Raising a lower bound with T1 and T2 operators, a few at a time: 6 electrons in 5 orbitals of nitrosomethane with its C–H6 bond stretched to 1.80 Å

Nitrosomethane (CH₃NO, SMILES CN=O), with its C–H6 bond stretched from 1.09 to 1.80 Å. Bond lengths in Å: C–N 1.44. We keep 6 electrons in 5 localized RHF/6-31G* orbitals, and freeze the other 18. Filled in the mean field: 1 = σ(C–N), 2 = sp(N), 3 = σ(C–H6). Empty: 4 = σ*(C–H6), 5 = σ*(C–N).

Let a_p and b_p remove an up and a down electron from orbital p, and E_pq = a_p†a_q + b_p†b_q. Then H = Σ h_pq E_pq + ½ Σ (pq|rs) (E_pq E_rs − δ_qr E_ps) is defined by these rounded integrals, with h_pq = h_qp and (pq|rs) = (qp|rs) = (rs|pq). Any others are set to zero. That can drop small repulsion integrals, apart from their mean field, which we add to h. With that and the rounding, this H is only a model of the active space. Energies are in millihartree.
h11 = −3399, h22 = −2906, h33 = −2076, h44 = −1869, h55 = −2281, h12 = −206, h13 = −64, h14 = 50, h15 = 209, h23 = 106, h24 = −72, h25 = 106, h34 = −322, h35 = −83, h45 = −78
(11|11) = 790, (11|22) = 519, (11|33) = 340, (11|44) = 374, (11|55) = 677, (22|22) = 786, (22|33) = 224, (22|44) = 253, (22|55) = 496, (33|33) = 501, (33|44) = 495, (33|55) = 352, (44|44) = 525, (44|55) = 391, (55|55) = 645
(12|12) = 27, (13|13) = 12, (14|14) = 17, (15|15) = 166, (23|23) = 4, (24|24) = 19, (25|25) = 32, (34|34) = 161, (35|35) = 16, (45|45) = 24
(11|12) = 20, (11|13) = 13, (11|14) = −26, (11|15) = −61, (11|23) = −28, (11|24) = 15, (11|25) = −46, (11|34) = 113, (11|35) = 30, (11|45) = 21, (22|12) = 29, (22|13) = −9, (22|14) = −30, (22|15) = −140, (22|23) = −8, (22|24) = 83, (22|25) = 10, (22|34) = 54, (22|35) = 21, (22|45) = 22, (33|12) = −10, (33|13) = 14, (33|14) = 26, (33|15) = 60, (33|24) = −35, (33|25) = −21, (44|12) = −8, (44|13) = 11, (44|14) = 21, (44|15) = 67, (44|24) = −34, (44|25) = −23, (44|45) = −6, (55|12) = 12, (55|13) = 9, (55|14) = −21, (55|15) = −27, (55|23) = −23, (55|24) = 15, (55|25) = −34, (55|34) = 122, (55|35) = 17, (55|45) = 6
(12|13) = −9, (12|14) = −7, (12|15) = −19, (12|25) = −21, (12|45) = −8, (13|14) = 11, (13|15) = 14, (13|24) = −4, (13|34) = 16, (13|35) = 10, (13|45) = 11, (14|15) = 18, (14|24) = −8, (14|34) = −4, (14|35) = 9, (14|45) = 11, (15|23) = −5, (15|24) = −31, (15|25) = −8, (15|34) = 37, (15|35) = −8, (15|45) = −20, (23|25) = 6, (23|34) = −22, (24|25) = 9, (24|34) = 6, (25|34) = −11, (34|45) = −6, (35|45) = 18

E₀ is the lowest energy of this finite-basis H for 6 electrons with total spin 0. ⟨H⟩ is linear in the moments γ_pq = ⟨E_pq⟩ and Γ(pq|rs) = ⟨E_pq E_rs⟩ − δ_qr γ_ps, the spin-free one- and two-electron reduced density matrices (RDMs). As H is real, we can take the state to be real, with γ_pq = γ_qp and Γ(pq|rs) = Γ(rs|pq) = Γ(qp|sr). Minimizing ⟨H⟩ over all values of the moments that meet a chosen set of necessary conditions is a semidefinite program, and gives a lower bound (the variational 2-RDM method, or bootstrap).

Our operators are the excitations E_pq, the triplet excitations M_pq = √6 b_p†a_q, the singlet pairs S_pq = b_q a_p + b_p a_q, the triplet pairs T_pq = √6 a_q a_p, the hole pairs S† and T†, and c_p = √2 a_p and c†. The square roots only clear fractions. Averaging a state over all directions of its spin leaves γ and Γ unchanged, so we always do so, for trial states too. Then γ and Γ determine the averages of our operators' products, through ⟨a_p†a_q⟩ = γ_pq/2, ⟨a_p†b_r†b_s a_q⟩ = [2Γ(pq|rs) + Γ(ps|rq)]/6 and ⟨a_p†a_r†a_s a_q⟩ = [Γ(pq|rs) − Γ(ps|rq)]/6, and the same with a and b exchanged.

The N-representability conditions that we impose are:
- Sum rules, two for the number of electrons and one for the total spin: Σ γ_pp = 6, Σ_r Γ(pq|rr) = 5γ_pq and Σ_r Γ(pr|rq) = −γ_pq.
- The square O†O has ⟨O†O⟩ ≥ 0 for every real combination O of the operators in a chosen basis, so that their moment matrix ⟨A†B⟩ is positive semidefinite. It has a block for each type of operator, and the constant 1 counts as type E. Complete blocks give the P (S, T), Q (S†, T†) and G (E, M) conditions.

For a cubic operator O, the three-body terms cancel in the anticommutator {O†, O} = O†O + OO†, which we take as its square. So ⟨{O†, O}⟩ ≥ 0 is one more condition on the same moments (Erdahl). Cubic operators in the basis get blocks of their own, with entries ⟨{A†, B}⟩. The blocks Ec and Ma hold the products E_pq c_r (spin 1/2) and M_pq a_r (spin 3/2), and if complete they give the T2 condition. Sc and Ta hold S_pq c_r (spin 1/2) and T_pq a_r (spin 3/2), and give T1. Not all are independent, as S_pq c_r + S_qr c_p + S_rp c_q = 0.

This H is small enough to diagonalize, so we do that first. To make a trial state, we take the main kets of the exact lowest state, and optimize and round their amplitudes. This trial state, which we don't normalize, gives an upper bound. In its kets, pq creates the singlet pair a_p†b_q† + a_q†b_p†, and pp creates a_p†b_p†.
ψ = 1000|11 22 33⟩ − 235|11 22 44⟩ − 82|22 33 55⟩ + 24|11 23 44⟩ + 20|22 44 55⟩ − 18|11 33 55⟩ − 17|13 22 44⟩ + 16|15 24 33⟩ − 15|12 33 55⟩ − 13|22 33 45⟩ − 12|11 33 44⟩ + 10|13 22 45⟩ − 9|15 22 34⟩ − 9|22 33 44⟩ − 8|11 33 45⟩ − 8|12 33 44⟩ + 7|11 25 34⟩ − 6|11 22 55⟩ − 6|11 24 33⟩ − 6|13 22 55⟩ − 4|11 25 33⟩ + 4|11 44 55⟩ + 4|12 44 55⟩ + 4|14 22 55⟩ + 4|15 22 33⟩ − 4|15 23 44⟩ + 4|22 35 44⟩ − 3|11 22 35⟩ − 3|11 22 45⟩ − 3|12 33 45⟩ − 3|24 33 55⟩ + 2|15 33 44⟩ + 2|25 33 44⟩ + |11 34 55⟩ + |11 35 44⟩ + |12 34 55⟩ − |14 33 55⟩
Its energy is U ≈ −10497.678, and its correlation energy, counted from its first ket, is 59. The orbitals hold 1.98, 2.00, 1.89, 0.11 and 0.02 electrons. By the gap we mean U minus the lower bound, and by a gain or loss a rise or fall of the lower bound. We also use E₀ to judge our progress and decide when to stop.

We start with every linear and quadratic operator in the basis. The bound is then −10498.867.

At each step we look for single operators or small groups that would rule out the current minimizer, and shortlist them, mainly by cheap estimates that use ψ. We try each candidate by solving again, and keep the one that raises the bound most per operator. Those that we show or work through are picked afterwards: the winner, and a sample that favours large gains and violations. Choices are made before rounding, and ties or very near ties are broken arbitrarily. Gains, losses and computed bounds follow from the rounded gaps, so a very small gain or loss shows as zero. Moments, matrix entries, weights and other diagnostics are each rounded from unrounded values, so they can disagree in the last digits, or show as zero when small. Numbers are computed in floating point unless they are called proved. Proved bounds are rounded outwards, and the windows between them come from the printed numbers, as do percentages. By the minimizer we mean the optimal moments, taken near their analytic centre if they aren't unique.

The dual solution is a certificate: it writes ⟨H⟩ as the bound plus nonnegative terms, such as weighted squares. A term's slack is its value in ψ, so the slacks add up to the gap and show where the bound, or ψ, falls short. In a tight certificate, an operator's square can therefore have a large weight only if the operator nearly annihilates ψ. A certificate's split into squares isn't unique, so squares that we quote in different places can come from different splits.

Step 1. The gap is 1.189. We try 25 candidates, and show 5.
Slack in each block or other part of the certificate, leaving out any that rounds to zero: E 0.69, M 0.23, S 0.06, S† 0.08, T† 0.13.
Gains from some candidates: M11a4, M13a5, M31a5, M33a4 and M54a5 → 0.060; M13a5, M31a5 and M33a4 → 0.011; S13c2 and S35c4 → 0.015; S35c4, S44c1, S45c1, S45c3 and S55c1 → 0.050; S35c4, S44c1, S45c1 and S55c1 → 0.043.
A larger group can help where its members can't. So when progress is slow, we may also add many of a block's operators at once, and repeatedly drop those that the certificate needs least. Of the groups along the way that are small enough for one step (never over 14) and keep over 15% of the gain that the pruning starts with, we take the one that gains most per operator. Blocks that are hardly violated or lack fewer than four operators are left out. A dash means that the operators added gain too little to be worth pruning, or that pruning left no such group. In block Ec the pruning starts from only 64 of the missing operators.
block | lowest eigenvalue if complete | missing operators | gain from all | group left by pruning | its gain | per operator
Ec | −0.011 | 125 | 1.156 | E11c4, E13c5, E14c1, E24c2, E31c4, E31c5, E33c4, E35c1, E41c3, E43c1, E43c3, E45c4, E45c5, E54c5 | 0.241 | 0.017
Ma | −0.0094 | 50 | 1.035 | M11a5, M12a5, M13a4, M13a5, M31a4, M32a4, M41a3, M52a3 | 0.353 | 0.044
Sc | −0.011 | 50 | 0.977 | S11c4, S11c5, S12c5, S13c4, S14c5, S24c1, S33c4, S33c5, S34c1, S35c2, S35c4, S44c5, S55c3, S55c4 | 0.370 | 0.026
We keep M11a5, M12a5, M13a4, M13a5, M31a4, M32a4, M41a3 and M52a3.

If a square averages to −v at the minimizer, forcing it up to zero should raise the bound by about kv²/2, where k is its stiffness. A new operator often gains more than that, since it allows other squares too. One extra solve gives the stiffness of every square: 1/k = gᵀ(∇²Φ)⁻¹g, where g is the gradient of that average with respect to the independent moments, and Φ = −μ Σ log det is the interior-point solver's barrier, summed over the blocks and scalar inequalities, at the central path's point with μ = gap/200.

Step 2. The gap is 0.836. We try 44 candidates, and show 10.
Slack by part: E 0.39, M 0.13, S 0.03, S† 0.09, T† 0.07, Ma 0.13.
(a) The minimizer has γ44 = 0.1129 (0.1112 in ψ) and γ55 = 0.0193 (0.0182 in ψ). For A = S35c4 and B = S13c2,
⟨{A†, A}⟩ = 4 − 2γ33 − 2γ44 − 2γ55 + Γ(33|44) + 2Γ(33|55) + 2Γ(35|53) + Γ(44|55) = 0.00057
⟨{A†, B}⟩ = Γ(15|24) = 0.069, ⟨{B†, B}⟩ = 4 − 2γ11 − 2γ22 − 2γ33 + Γ(11|22) + 2Γ(11|33) + 2Γ(13|31) + Γ(22|33) = 3.75
So O = A − 0.02B has ⟨{O†, O}⟩ = −0.00069, against 0.0010 in ψ.
Adding S13c2 and S35c4 would give the enlarged matrix the lowest eigenvalue −0.00068, whose eigenvector's square has stiffness 11000, which suggests a gain of 0.003. They gain 0.003, though neither helps alone.
(b) The minimizer has Γ(14|33) = −0.015 (0.000 in ψ; coefficient 52 in ⟨H⟩). For A = M13a4, B = M43a4, C = M32a4 and D = M52a3,
⟨{A†, A}⟩ = 3γ11 − 2Γ(11|33) − 2Γ(11|44) − Γ(13|31) − Γ(14|41) + Γ(33|44) − Γ(34|43) = 0.00430
⟨{A†, B}⟩ = 3γ14 − Γ(13|34) − 2Γ(14|33) − 3Γ(14|44) = 0.00339, ⟨{B†, B}⟩ = 3γ44 − Γ(33|44) − 2Γ(34|43) − 3Γ(44|44) = 0.00671
⟨{A†, C}⟩ = −3Γ(13|23) = 0.0168, ⟨{B†, C}⟩ = −3Γ(23|43) = 0.0052, ⟨{C†, C}⟩ = 3γ33 − 2Γ(22|33) + Γ(22|44) − Γ(23|32) − Γ(24|42) − 2Γ(33|44) − Γ(34|43) = 0.32
⟨{A†, D}⟩ = Γ(14|25) + 2Γ(15|24) = 0.1142, ⟨{B†, D}⟩ = 2Γ(24|45) + Γ(25|44) = 0.000, ⟨{C†, D}⟩ = −3Γ(34|35) = 0.02, ⟨{D†, D}⟩ = 3γ55 + Γ(22|33) − 2Γ(22|55) − Γ(23|32) − Γ(25|52) − 2Γ(33|55) − Γ(35|53) = 5.62
So O = A − 0.5B − 0.04C − 0.02D has ⟨{O†, O}⟩ = −0.00032, against 0.0033 in ψ.
Adding M43a4 would give eigenvalue −0.0014 and stiffness 25000, so we expect 0.025. It gains 0.060.
Gains from other candidates: M11a4 → 0.050; M12a4 → 0.018; M14a5 → 0.018; M23a4 → 0.021; M33a4 → 0.023; M51a3 → 0.009; M51a4 → 0.055; M52a4 → 0.021.
We keep M43a4, which takes two electrons from σ(C–H6) and σ*(C–H6) and puts one into σ*(C–H6).

Step 3. The gap is 0.776. We try 39 candidates, and show 9.
Terms with most slack, taking at most one from each block: the square of E34 + 0.37 E55 + 0.35 E11 − 0.29 E44 + … with weight 172 has 0.14; the square of M13a4 − 0.88 M11a5 + 0.18 M31a4 − 0.16 M43a4 + … with weight 83 has 0.12; the square of T15† + 0.58 T34† + 0.48 T25† + 0.06 T14† + … with weight 124 has 0.05.
The off-diagonal moments that lower the minimizer's energy most, relative to ψ, are Γ(11|34) = −0.0027 (0.0003 in ψ; coefficient 226 in ⟨H⟩), Γ(15|34) = −0.060 (−0.054 in ψ; coefficient 74 in ⟨H⟩) and Γ(11|35) = −0.019 (−0.011 in ψ; coefficient 60 in ⟨H⟩).
The minimizer has Γ(13|45) = −0.022 (−0.015 in ψ; coefficient 22 in ⟨H⟩). For A = M33a4, B = M32a4, C = M13a5 and D = M41a3,
⟨{A†, A}⟩ = 3γ33 − 3Γ(33|33) − Γ(33|44) − 2Γ(34|43) = 0.00646
⟨{A†, B}⟩ = −3Γ(23|33) + Γ(23|44) − Γ(24|43) = −0.0318, ⟨{B†, B}⟩ = 3γ33 − 2Γ(22|33) + Γ(22|44) − Γ(23|32) − Γ(24|42) − 2Γ(33|44) − Γ(34|43) = 0.322
⟨{A†, C}⟩ = −2Γ(13|45) − Γ(15|43) = 0.0275, ⟨{B†, C}⟩ = 0, ⟨{C†, C}⟩ = 3γ11 − 2Γ(11|33) − 2Γ(11|55) − Γ(13|31) − Γ(15|51) + Γ(33|55) − Γ(35|53) = 0.356
⟨{A†, D}⟩ = 3Γ(14|34) = 0.094, ⟨{B†, D}⟩ = 0, ⟨{C†, D}⟩ = 3Γ(14|15) = −0.07, ⟨{D†, D}⟩ = 3γ44 + Γ(11|33) − 2Γ(11|44) − Γ(13|31) − Γ(14|41) − 2Γ(33|44) − Γ(34|43) = 5.62
So O = A + 0.1B − 0.08C − 0.02D has ⟨{O†, O}⟩ = −0.00054, against 0.0014 in ψ.
Adding M33a4 would give eigenvalue −0.0017 and stiffness 14000, so we expect 0.020. It gains 0.020.
Other candidates:
add | lowest eigenvector of the enlarged matrix | eigenvalue −v | eigenvector's square in ψ | k | kv²/2 | gain
M12a3 | 0.8 M13a4 − 0.6 M11a5 + 0.1 M31a4 + 0.06 M12a3 + … | −0.00013 | 0.00077 | 580000 | 0.005 | 0.011
M12a4 | 0.7 M11a5 − 0.7 M13a4 − 0.3 M12a4 − 0.1 M31a4 + … | −0.00037 | 0.00072 | 120000 | 0.008 | 0.017
M41a2 | 0.7 M11a5 − 0.7 M13a4 − 0.2 M31a4 + 0.004 M41a2 + … | −0.000084 | 0.00076 | 2400000 | 0.008 | 0.010
M44a5 | 0.7 M11a5 − 0.5 M44a5 − 0.5 M13a4 − 0.1 M12a5 + … | −0.0013 | 0.0012 | 18000 | 0.015 | 0.035
M51a3 | 0.8 M11a5 + 0.6 M13a4 − 0.1 M31a4 + 0.022 M51a3 + … | −0.00069 | 0.0010 | 28000 | 0.007 | 0.007
M53a4 | 0.8 M13a4 − 0.5 M11a5 − 0.2 M53a4 − 0.2 M43a4 + … | −0.00056 | 0.00053 | 190000 | 0.030 | 0.052
M54a5 | 0.6 M11a5 + 0.6 M54a5 − 0.4 M13a4 − 0.2 M12a5 + … | −0.0010 | 0.00095 | 25000 | 0.013 | 0.029
S13c2, S35c4 | S35c4 − 0.018 S13c2 | −0.00022 | 0.0010 | 12000 | <0.001 | 0.000
We keep M53a4, which takes two electrons from σ(C–H6) and σ*(C–H6) and puts one into σ*(C–N). Since M53a4 takes an electron from the nearly empty σ*(C–H6), and its adjoint takes an electron from the nearly empty σ*(C–N), both nearly annihilate ψ, and its square averages to only 0.0091 there. The new certificate has M53a4 in the square of M13a4 − 0.85 M11a5 − 0.21 M53a4 − 0.2 M43a4 + …, with weight 87, and its cross terms with M53a4 supply 72 of the coefficient 120 of Γ(15|33) in ⟨H⟩.

Step 4. The gap is 0.724. We try 38 candidates, and show 6.
The minimizer has Γ(13|45) = −0.023 (−0.015 in ψ; coefficient 22 in ⟨H⟩). For A = M33a4, B = M32a4, C = M13a5 and D = M41a3,
⟨{A†, A}⟩ = 3γ33 − 3Γ(33|33) − Γ(33|44) − 2Γ(34|43) = 0.00665
⟨{A†, B}⟩ = −3Γ(23|33) + Γ(23|44) − Γ(24|43) = −0.0311, ⟨{B†, B}⟩ = 3γ33 − 2Γ(22|33) + Γ(22|44) − Γ(23|32) − Γ(24|42) − 2Γ(33|44) − Γ(34|43) = 0.321
⟨{A†, C}⟩ = −2Γ(13|45) − Γ(15|43) = 0.0290, ⟨{B†, C}⟩ = 0, ⟨{C†, C}⟩ = 3γ11 − 2Γ(11|33) − 2Γ(11|55) − Γ(13|31) − Γ(15|51) + Γ(33|55) − Γ(35|53) = 0.357
⟨{A†, D}⟩ = 3Γ(14|34) = 0.0913, ⟨{B†, D}⟩ = 0, ⟨{C†, D}⟩ = 3Γ(14|15) = −0.075, ⟨{D†, D}⟩ = 3γ44 + Γ(11|33) − 2Γ(11|44) − Γ(13|31) − Γ(14|41) − 2Γ(33|44) − Γ(34|43) = 5.62
So O = A + 0.1B − 0.08C − 0.02D has ⟨{O†, O}⟩ = −0.00036, against 0.0014 in ψ.
Adding M33a4 would give eigenvalue −0.0017 and stiffness 14000, so we expect 0.020. It gains 0.020.
Other candidates:
add | eigenvector | −v | in ψ | k | kv²/2 | gain
M11a4 | 0.8 M11a5 + 0.4 M11a4 − 0.3 M12a5 − 0.2 M31a4 + … | −0.00071 | 0.0010 | 62000 | 0.016 | 0.024
M23a4 | 0.6 M11a5 + 0.6 M23a4 − 0.3 M13a4 + 0.2 M43a4 + … | −0.00088 | 0.00083 | 69000 | 0.027 | 0.046
M41a2 | 0.7 M11a5 − 0.7 M13a4 − 0.2 M31a4 + 0.004 M41a2 + … | −0.000076 | 0.00051 | 2600000 | 0.008 | 0.010
M51a3 | 0.7 M11a5 + 0.7 M13a4 − 0.1 M31a4 + 0.022 M51a3 + … | −0.0011 | 0.0010 | 28000 | 0.017 | 0.021
S13c2, S35c4 | S35c4 − 0.018 S13c2 | −0.00015 | 0.0010 | 12000 | <0.001 | 0.000
We keep M23a4, which takes two electrons from σ(C–H6) and σ*(C–H6) and puts one into sp(N). Since M23a4 puts an electron into the nearly full sp(N), and its adjoint puts an electron into the nearly full σ(C–H6), both nearly annihilate ψ, and its square averages to only 0.0028 there. The new certificate has M23a4 in the square of M11a5 − 0.99 M13a4 + 0.37 M23a4 + 0.25 M43a4 + …, with weight 75, and its cross terms with M23a4 supply −163 of the coefficient −412 of γ12 in ⟨H⟩.

Step 5. The gap is 0.678. We try 41 candidates, and show 9.
The minimizer has Γ(35|53) = −0.0184 (−0.0169 in ψ; coefficient 16 in ⟨H⟩) and γ44 = 0.1126 (0.1112 in ψ). For A = S35c4 and B = S13c2,
⟨{A†, A}⟩ = 4 − 2γ33 − 2γ44 − 2γ55 + Γ(33|44) + 2Γ(33|55) + 2Γ(35|53) + Γ(44|55) = 0.00106
⟨{A†, B}⟩ = Γ(15|24) = 0.0685, ⟨{B†, B}⟩ = 4 − 2γ11 − 2γ22 − 2γ33 + Γ(11|22) + 2Γ(11|33) + 2Γ(13|31) + Γ(22|33) = 3.75
So O = A − 0.02B has ⟨{O†, O}⟩ = −0.00018, against 0.0010 in ψ.
Adding S13c2 and S35c4 would give eigenvalue −0.00018 and stiffness 13000, so we expect less than 0.001. They gain 0.000.
Other candidates:
add | eigenvector | −v | in ψ | k | kv²/2 | gain
M21a3 | 0.7 M13a4 − 0.6 M11a5 − 0.2 M53a4 + 0.1 M21a3 + … | −0.000078 | 0.00041 | 560000 | 0.002 | 0.005
M21a4 | 0.8 M11a5 + 0.5 M23a4 − 0.3 M13a4 + 0.1 M21a4 + … | −0.00040 | 0.00051 | 290000 | 0.023 | 0.035
M22a4 | 0.7 M11a5 + 0.4 M23a4 − 0.4 M13a4 − 0.3 M22a4 + … | −0.00022 | 0.00041 | 250000 | 0.006 | 0.013
M31a5 | 0.7 M31a5 − 0.5 M11a5 + 0.4 M13a4 + 0.2 M31a4 + … | −0.00046 | 0.00054 | 19000 | 0.002 | 0.006
M33a4 | 0.9 M33a4 + 0.2 M43a4 − 0.2 M13a4 + 0.1 M23a4 + … | −0.0016 | 0.00066 | 14000 | 0.018 | 0.023
M43a5 | 0.7 M13a4 − 0.6 M11a5 − 0.2 M23a4 − 0.011 M43a5 + … | −0.000040 | 0.00037 | 4100000 | 0.003 | 0.005
M44a5 | 0.7 M11a5 − 0.6 M44a5 + 0.4 M23a4 − 0.1 M12a5 + … | −0.0013 | 0.0012 | 13000 | 0.011 | 0.023
M51a3 | 0.7 M13a4 + 0.6 M11a5 + 0.3 M23a4 + 0.02 M51a3 + … | −0.0011 | 0.00076 | 39000 | 0.024 | 0.029
We keep M21a4, which takes two electrons from σ(C–N) and σ*(C–H6) and puts one into sp(N). The new certificate has M21a4 in the square of M11a5 − 0.89 M13a4 + 0.42 M23a4 + 0.08 M21a4 + …, with weight 84, and its cross terms with M21a4 supply −11 of the coefficient −18 of Γ(13|22) in ⟨H⟩.

Step 6. The gap is 0.643. We try 42 candidates, and show 8.
(a) The minimizer has Γ(35|53) = −0.0183 (−0.0169 in ψ; coefficient 16 in ⟨H⟩) and γ44 = 0.1126 (0.1112 in ψ). For A = S35c4 and B = S13c2,
⟨{A†, A}⟩ = 4 − 2γ33 − 2γ44 − 2γ55 + Γ(33|44) + 2Γ(33|55) + 2Γ(35|53) + Γ(44|55) = 0.00103
⟨{A†, B}⟩ = Γ(15|24) = 0.0684, ⟨{B†, B}⟩ = 4 − 2γ11 − 2γ22 − 2γ33 + Γ(11|22) + 2Γ(11|33) + 2Γ(13|31) + Γ(22|33) = 3.75
So O = A − 0.02B has ⟨{O†, O}⟩ = −0.00021, against 0.0010 in ψ.
Adding S13c2 and S35c4 would give eigenvalue −0.00022 and stiffness 12000, so we expect less than 0.001. They gain 0.001.
(b) The minimizer has Γ(11|44) = 0.2185 (0.2161 in ψ). For A = M13a4, B = M23a4, C = M52a3 and D = M51a3,
⟨{A†, A}⟩ = 3γ11 − 2Γ(11|33) − 2Γ(11|44) − Γ(13|31) − Γ(14|41) + Γ(33|44) − Γ(34|43) = 0.00366
⟨{A†, B}⟩ = 3γ12 − 2Γ(12|33) − 2Γ(12|44) − Γ(13|32) − Γ(14|42) = −0.00273, ⟨{B†, B}⟩ = 3γ22 − 2Γ(22|33) − 2Γ(22|44) − Γ(23|32) − Γ(24|42) + Γ(33|44) − Γ(34|43) = 0.0036
⟨{A†, C}⟩ = Γ(14|25) + 2Γ(15|24) = 0.1131, ⟨{B†, C}⟩ = 3Γ(24|25) = −0.045, ⟨{C†, C}⟩ = 3γ55 + Γ(22|33) − 2Γ(22|55) − Γ(23|32) − Γ(25|52) − 2Γ(33|55) − Γ(35|53) = 5.62
⟨{A†, D}⟩ = 3Γ(14|15) = −0.0744, ⟨{B†, D}⟩ = 2Γ(14|25) + Γ(15|24) = 0.021, ⟨{C†, D}⟩ = Γ(12|33) − 2Γ(12|55) − Γ(13|32) − Γ(15|52) = 0.01, ⟨{D†, D}⟩ = 3γ55 + Γ(11|33) − 2Γ(11|55) − Γ(13|31) − Γ(15|51) − 2Γ(33|55) − Γ(35|53) = 5.62
So O = A + 0.44B − 0.02C + 0.012D has ⟨{O†, O}⟩ = −0.00029, against 0.0011 in ψ.
Adding M51a3 would give eigenvalue −0.0015 and stiffness 43000, so we expect 0.048. It gains 0.063.
Gains from other candidates: M14a5 → 0.003; M33a4 → 0.023; M33a4, M41a5 and M54a5 → 0.040; M41a5 → 0.006; M41a5 and M54a5 → 0.026; M44a5 → 0.012.
We keep M51a3, which takes two electrons from σ(C–N) and σ(C–H6) and puts one into σ*(C–N).

Step 7. The gap is 0.580. We try 54 candidates, and show 4.
Terms with most slack: the square of E34 + 0.34 E55 + 0.31 E11 − 0.29 + … with weight 200 has 0.14; the square of M11a5 − 0.63 M13a4 + 0.47 M23a4 + 0.22 M43a4 + … with weight 107 has 0.036.
Gains from some candidates: M33a4, M43a5 and M51a4 → 0.036; M41a5 → 0.014; M41a5 and M54a5 → 0.025; M52a5 → 0.004.
We again add many operators at once and prune them. In block Ec the pruning starts from only 64 of the missing operators.
block | lowest eigenvalue if complete | missing operators | gain from all | group left by pruning | its gain | per operator
Ec | −0.0044 | 125 | 0.547 | – | – | –
Ma | −0.0052 | 37 | 0.426 | M21a3, M21a5, M23a5, M31a5, M33a4, M33a5, M41a5, M42a3, M51a2 | 0.119 | 0.013
Sc | −0.0056 | 50 | 0.369 | – | – | –
We keep M41a5, which takes two electrons from σ(C–N) and σ*(C–N) and puts one into σ*(C–H6).

Step 8. The gap is 0.566. We try 50 candidates, and show 4.
Slack by part: E 0.30, M 0.07, S 0.03, S† 0.07, T† 0.05, Ma 0.05.
Gains from some candidates: M22a5, M33a4 and M54a5 → 0.020; M33a4 → 0.006; M44a5 → 0.008; M54a5 → 0.011.
We again add many operators at once and prune them. In block Ec the pruning starts from only 64 of the missing operators.
block | lowest eigenvalue if complete | missing operators | gain from all | group left by pruning | its gain | per operator
Ec | −0.0044 | 125 | 0.533 | – | – | –
Ma | −0.0052 | 36 | 0.412 | M21a5, M23a5, M31a5, M33a4, M41a2, M42a3, M43a5 | 0.115 | 0.016
Sc | −0.0055 | 50 | 0.355 | – | – | –
We keep M21a5, M23a5, M31a5, M33a4, M41a2, M42a3 and M43a5.

Step 9. The gap is 0.451. We try 30 candidates.
As a check, we then solve for each operator not yet in block Ma, with these gains: M11a2 → 0.005; M11a3 → 0.002; M11a4 → 0.017; M12a3 → 0.001; M12a4 → 0.007; M14a5 → 0.013; M21a2 → 0.001; M21a3 → 0.005; M22a3 → 0.001; M22a4 → 0.009; M22a5 → 0.004; M24a5 → 0.007; M31a2 → 0.000; M31a3 → 0.003; M32a3 → 0.003; M32a5 → 0.002; M33a5 → 0.022; M34a5 → 0.012; M41a4 → 0.001; M42a4 → 0.003; M42a5 → 0.000; M44a5 → 0.027; M51a2 → 0.009; M51a4 → 0.008; M51a5 → 0.013; M52a4 → 0.000; M52a5 → 0.006; M53a5 → 0.001; M54a5 → 0.027.
The best of these is also the best of our candidates. We keep M44a5, which takes two electrons from σ*(C–H6) and σ*(C–N) and puts one into σ*(C–H6). The new certificate has M44a5 in the square of M44a5 + 0.51 M11a5 + 0.4 M21a5 + 0.36 M23a4 + …, with weight 27.

Step 10. The gap is 0.424. We try 32 candidates, and show 8.
Terms with most slack: the square of E15 + 0.91 E34 − 0.27 E25 − 0.53 + … with weight 163 has 0.11; the square of S25† + 0.57 S12† + 0.45 S22† − 0.43 S13† + … with weight 56 has 0.024.
add | eigenvector | −v | in ψ | k | kv²/2 | gain
M11a4 | 0.7 M11a4 − 0.5 M41a5 − 0.3 M23a4 + 0.2 M11a5 + … | −0.0014 | 0.0014 | 6900 | 0.007 | 0.015
M11a4, M42a5, M54a5 | 0.6 M41a5 − 0.6 M54a5 − 0.3 M11a4 + 0.2 M23a4 + … | −0.0028 | 0.0020 | 2700 | 0.011 | 0.025
M22a3 | 0.6 M21a5 − 0.4 M32a4 − 0.3 M11a5 − 0.1 M22a3 + … | −0.000069 | 0.00023 | 240000 | 0.001 | 0.002
M22a5 | 0.8 M44a5 + 0.5 M22a5 + 0.3 M32a4 + 0.2 M21a5 + … | −0.00046 | 0.00021 | 180000 | 0.019 | 0.039
M32a5 | 0.5 M33a4 + 0.5 M31a5 + 0.4 M21a5 − 0.3 M32a5 + … | −0.00013 | 0.00029 | 98000 | 0.001 | 0.003
M33a5 | 0.7 M33a5 − 0.5 M44a5 − 0.3 M32a4 − 0.2 M21a5 + … | −0.00093 | 0.00038 | 47000 | 0.020 | 0.039
M42a4 | 0.6 M21a5 + 0.4 M44a5 − 0.3 M31a5 − 0.2 M42a4 + … | −0.00017 | 0.00031 | 130000 | 0.002 | 0.005
M54a5 | 0.8 M54a5 − 0.5 M41a5 − 0.2 M23a4 + 0.2 M11a5 + … | −0.0018 | 0.0016 | 6100 | 0.010 | 0.016
We keep M22a5, which takes two electrons from sp(N) and σ*(C–N) and puts one into sp(N).

Step 11. The gap is 0.385. We try 27 candidates, and show 6.
add | eigenvector | −v | in ψ | k | kv²/2 | gain
M11a4 | 0.7 M11a4 − 0.4 M41a5 − 0.3 M23a4 − 0.3 M32a4 + … | −0.0012 | 0.0010 | 15000 | 0.011 | 0.024
M32a5 | 0.7 M44a5 + 0.4 M33a4 + 0.4 M11a5 − 0.2 M32a5 + … | −0.000072 | 0.00032 | 360000 | 0.001 | 0.003
M51a4 | 0.5 M44a5 + 0.4 M33a4 + 0.4 M32a4 − 0.04 M51a4 + … | −0.00033 | 0.00034 | 140000 | 0.008 | 0.012
M51a5 | 0.7 M13a4 + 0.4 M33a4 + 0.3 M51a5 − 0.3 M44a5 + … | −0.00025 | 0.00020 | 220000 | 0.007 | 0.014
M52a5 | 0.5 M31a5 + 0.4 M13a4 − 0.4 M41a5 − 0.3 M52a5 + … | −0.00039 | 0.00054 | 77000 | 0.006 | 0.012
M54a5 | 0.7 M54a5 − 0.4 M41a5 + 0.3 M33a4 − 0.2 M23a4 + … | −0.0018 | 0.0012 | 11000 | 0.018 | 0.034
We keep M54a5, which takes two electrons from σ*(C–H6) and σ*(C–N) and puts one into σ*(C–N).

Step 12. The gap is 0.351. We try 31 candidates, and show 10.
Slack by part: E 0.147, M 0.026, S 0.014, S† 0.059, T† 0.018, Ma 0.087.
add | eigenvector | −v | in ψ | k | kv²/2 | gain
M11a2 | 0.5 M31a5 + 0.4 M13a4 + 0.4 M11a5 − 0.2 M11a2 + … | −0.00034 | 0.00041 | 98000 | 0.006 | 0.010
M11a3 | 0.6 M33a4 − 0.4 M11a5 − 0.3 M13a4 + 0.2 M11a3 + … | −0.00017 | 0.00029 | 110000 | 0.002 | 0.005
M11a4 | 0.6 M11a4 − 0.6 M54a5 − 0.4 M33a4 − 0.2 M23a4 + … | −0.00036 | 0.00023 | 140000 | 0.009 | 0.014
M22a4 | 0.6 M22a4 + 0.6 M33a4 + 0.3 M13a4 + 0.2 M21a4 + … | −0.00031 | 0.00028 | 170000 | 0.008 | 0.014
M24a5 | 0.6 M11a5 + 0.5 M23a4 + 0.4 M44a5 + 0.007 M24a5 + … | −0.00015 | 0.00018 | 580000 | 0.007 | 0.016
M34a5 | 0.7 M44a5 − 0.5 M33a4 − 0.3 M13a4 − 0.03 M34a5 + … | −0.00039 | 0.00038 | 67000 | 0.005 | 0.015
M42a4 | 0.6 M32a4 − 0.6 M21a5 − 0.3 M54a5 + 0.2 M42a4 + … | −0.00013 | 0.00029 | 150000 | 0.001 | 0.004
M42a4, M52a5 | 0.4 M32a4 + 0.4 M42a4 + 0.4 M22a5 − 0.3 M54a5 + … | −0.00041 | 0.00036 | 88000 | 0.007 | 0.018
M51a2 | 0.7 M11a5 + 0.3 M12a5 − 0.3 M21a5 + 0.05 M51a2 + … | −0.00016 | 0.00018 | 130000 | 0.002 | 0.005
M51a4 | 0.6 M33a4 + 0.4 M44a5 − 0.3 M23a4 − 0.04 M51a4 + … | −0.00035 | 0.00037 | 150000 | 0.009 | 0.017
We keep M51a4, which takes two electrons from σ(C–N) and σ*(C–H6) and puts one into σ*(C–N).

Step 13. The gap is 0.334. We try 30 candidates, and show 6.
add | eigenvector | −v | in ψ | k | kv²/2 | gain
M11a4 | 0.6 M11a4 − 0.5 M54a5 − 0.4 M33a4 − 0.2 M23a4 + … | −0.00031 | 0.00022 | 130000 | 0.006 | 0.011
M14a5 | 0.7 M13a4 + 0.4 M11a5 − 0.3 M21a5 + 0.007 M14a5 + … | −0.00020 | 0.00012 | 380000 | 0.008 | 0.010
M22a4 | 0.6 M22a4 + 0.6 M33a4 + 0.4 M13a4 + 0.2 M21a4 + … | −0.00026 | 0.00026 | 160000 | 0.005 | 0.011
M24a5 | 0.5 M11a5 + 0.5 M44a5 + 0.5 M23a4 + 0.007 M24a5 + … | −0.00015 | 0.00016 | 540000 | 0.006 | 0.015
M34a5 | 0.8 M44a5 − 0.4 M33a4 + 0.2 M21a5 − 0.03 M34a5 + … | −0.00037 | 0.00035 | 61000 | 0.004 | 0.012
M42a4, M52a5 | 0.4 M22a5 + 0.4 M42a4 + 0.3 M32a4 + 0.3 M52a5 + … | −0.00038 | 0.00034 | 93000 | 0.007 | 0.015
We keep M24a5, which takes two electrons from σ*(C–H6) and σ*(C–N) and puts one into sp(N).

Step 14. The gap is 0.319. We try 28 candidates, and show 8.
add | eigenvector | −v | in ψ | k | kv²/2 | gain
M21a2 | 0.5 M31a5 − 0.5 M22a5 + 0.4 M11a5 + 0.1 M21a2 + … | −0.000046 | 0.00017 | 980000 | 0.001 | 0.004
M21a3, M22a3 | 0.5 M23a4 + 0.4 M22a3 − 0.3 M21a3 + 0.3 M32a4 + … | −0.00076 | 0.00043 | 50000 | 0.014 | 0.027
M21a3, M22a3, M33a5 | 0.5 M23a4 + 0.4 M22a3 + 0.4 M32a4 − 0.3 M21a3 + … | −0.00085 | 0.00042 | 48000 | 0.017 | 0.027
M31a3 | 0.6 M31a5 − 0.4 M11a5 − 0.3 M44a5 − 0.2 M31a3 + … | −0.00012 | 0.00025 | 180000 | 0.001 | 0.006
M32a5 | 0.6 M33a4 + 0.4 M44a5 + 0.4 M32a4 − 0.3 M32a5 + … | −0.000091 | 0.00029 | 220000 | 0.001 | 0.003
M34a5 | 0.7 M44a5 − 0.3 M33a4 − 0.3 M13a4 − 0.03 M34a5 + … | −0.00026 | 0.00031 | 84000 | 0.003 | 0.009
M51a2 | 0.6 M11a5 + 0.6 M12a5 − 0.3 M54a5 + 0.06 M51a2 + … | −0.00028 | 0.00027 | 75000 | 0.003 | 0.004
M52a5 | 0.4 M44a5 − 0.4 M13a4 + 0.4 M22a5 + 0.1 M52a5 + … | −0.00011 | 0.00017 | 340000 | 0.002 | 0.004
We keep M21a3 and M22a3.

Step 15. The gap is 0.292. We try 27 candidates, and show 8.
Terms with most slack: the square of E15 + 0.22 E44 + 0.21 E33 − 0.7 + … with weight 452 has 0.09; the square of S12† − 0.77 S13† − 0.54 S11† + 0.49 S23† + … with weight 51 has 0.029.
add | eigenvector | −v | in ψ | k | kv²/2 | gain
M11a2, M32a3, M42a5 | 0.5 M13a4 − 0.4 M41a5 − 0.4 M44a5 − 0.3 M11a2 + … | −0.00047 | 0.00034 | 100000 | 0.011 | 0.024
M11a4 | 0.6 M11a4 − 0.5 M54a5 − 0.4 M23a4 − 0.2 M33a4 + … | −0.00036 | 0.00021 | 120000 | 0.008 | 0.013
M12a3 | 0.6 M33a4 + 0.5 M44a5 − 0.3 M23a4 + 0.09 M12a3 + … | −0.000083 | 0.00019 | 250000 | 0.001 | 0.003
M21a2 | 0.5 M22a5 + 0.4 M21a5 − 0.4 M33a4 − 0.08 M21a2 + … | −0.000021 | 0.00012 | 1000000 | <0.001 | 0.001
M22a4 | 0.7 M22a4 + 0.4 M33a4 + 0.3 M23a4 + 0.2 M21a4 + … | −0.00035 | 0.00026 | 110000 | 0.007 | 0.013
M31a3, M32a3 | 0.6 M11a5 + 0.4 M31a3 − 0.4 M32a3 + 0.2 M23a4 + … | −0.00043 | 0.00025 | 47000 | 0.004 | 0.011
M51a2 | 0.5 M12a5 + 0.5 M11a5 − 0.3 M21a5 + 0.06 M51a2 + … | −0.00036 | 0.00028 | 93000 | 0.006 | 0.011
M51a5 | 0.5 M31a5 − 0.4 M13a4 − 0.4 M21a5 − 0.3 M51a5 + … | −0.00023 | 0.00023 | 160000 | 0.004 | 0.011
We keep M11a4, which takes two electrons from σ(C–N) and σ*(C–H6) and puts one into σ(C–N). The new certificate has M11a4 in the square of M11a5 + 0.72 M23a4 + 0.67 M44a5 − 0.58 M11a4 + …, with weight 41, and its cross terms with M11a4 supply 32 of the coefficient 36 of Γ(14|51) in ⟨H⟩.

In tables, O combines the new operators, and perhaps some already in the basis, so that its square has a negative average at the minimizer.

Steps 16 to 18, showing only what we keep:
step | gap | add | O | ⟨{O†, O}⟩ | in ψ | gain
16 | 0.279 | M51a2 | (no short one found with round coefficients and a sizeable violation) | – | – | 0.012
17 | 0.267 | M51a5 | (no short one found with round coefficients and a sizeable violation) | – | – | 0.016
18 | 0.251 | M12a3, M34a5, M52a4 | (no short one found with round coefficients and a sizeable violation) | – | – | 0.035

With 34 operators added, the bound is −10497.894 and the gap is 0.216. We stop here to keep the program small.

To judge what completing one block would gain, we can add up kv²/2 over the negative eigenvectors that it would have at the last minimizer:
block | lowest eigenvalue | Σ kv²/2 | gain
Ec | −0.0012 | 0.19 | 0.183
Ma | −0.00086 | 0.035 | 0.062
Sc | −0.00092 | 0.042 | 0.053
Ta | 0 | 0 | 0.000
Completing every cubic block would leave a gap of 0.033.

Call an orbital full if it holds over 1.5 electrons in ψ, empty if under 0.5, and otherwise half-full. This is what the bound loses when a whole class of operators is taken out of the basis, leaving aside the constant and any linear operators:
block | takes electrons from | puts them into | operators | loss
Ma | empty, full | full | 14 | 0.490
Ma | full, full | full | 3 | 0.065
Ma | empty, empty | full | 2 | 0.037
Ma | full, full | empty | 6 | 0.285
Ma | empty, full | empty | 7 | 0.263
Ma | empty, empty | empty | 2 | 0.120

The sum-of-squares certificate for the conditions that we chose, rounded to rational numbers and verified in exact arithmetic, proves E₀ ≥ −10497.895. These are some of its main squares:
weight | operator | slack
134 | M44a5 + 0.54 M22a5 + 0.46 M11a5 + 0.24 M33a4 + … | 0.017
99 | M13a4 − 0.28 M31a5 + 0.26 M21a5 + 0.26 M11a4 + … | 0.007
84 | M54a5 − 0.78 M11a4 − 0.32 M22a3 − 0.3 M33a4 + … | 0.013
67 | M11a5 + 0.54 M23a4 + 0.43 M12a5 + 0.41 M33a4 + … | 0.006
42 | M21a5 − 0.69 M32a4 + 0.65 M31a5 + 0.47 M33a4 + … | 0.008
26 | M53a4 − 0.73 M12a5 + 0.69 M33a4 + 0.59 M23a4 + … | 0.007

With the trial state, we have proved −10497.895 ≤ E₀ ≤ −10497.678, a window of 0.217, or 0.37% of ψ's correlation energy. Our earlier diagonalization gave E₀ ≈ −10497.707, so the lower bound is off by 0.188 and the upper by 0.029.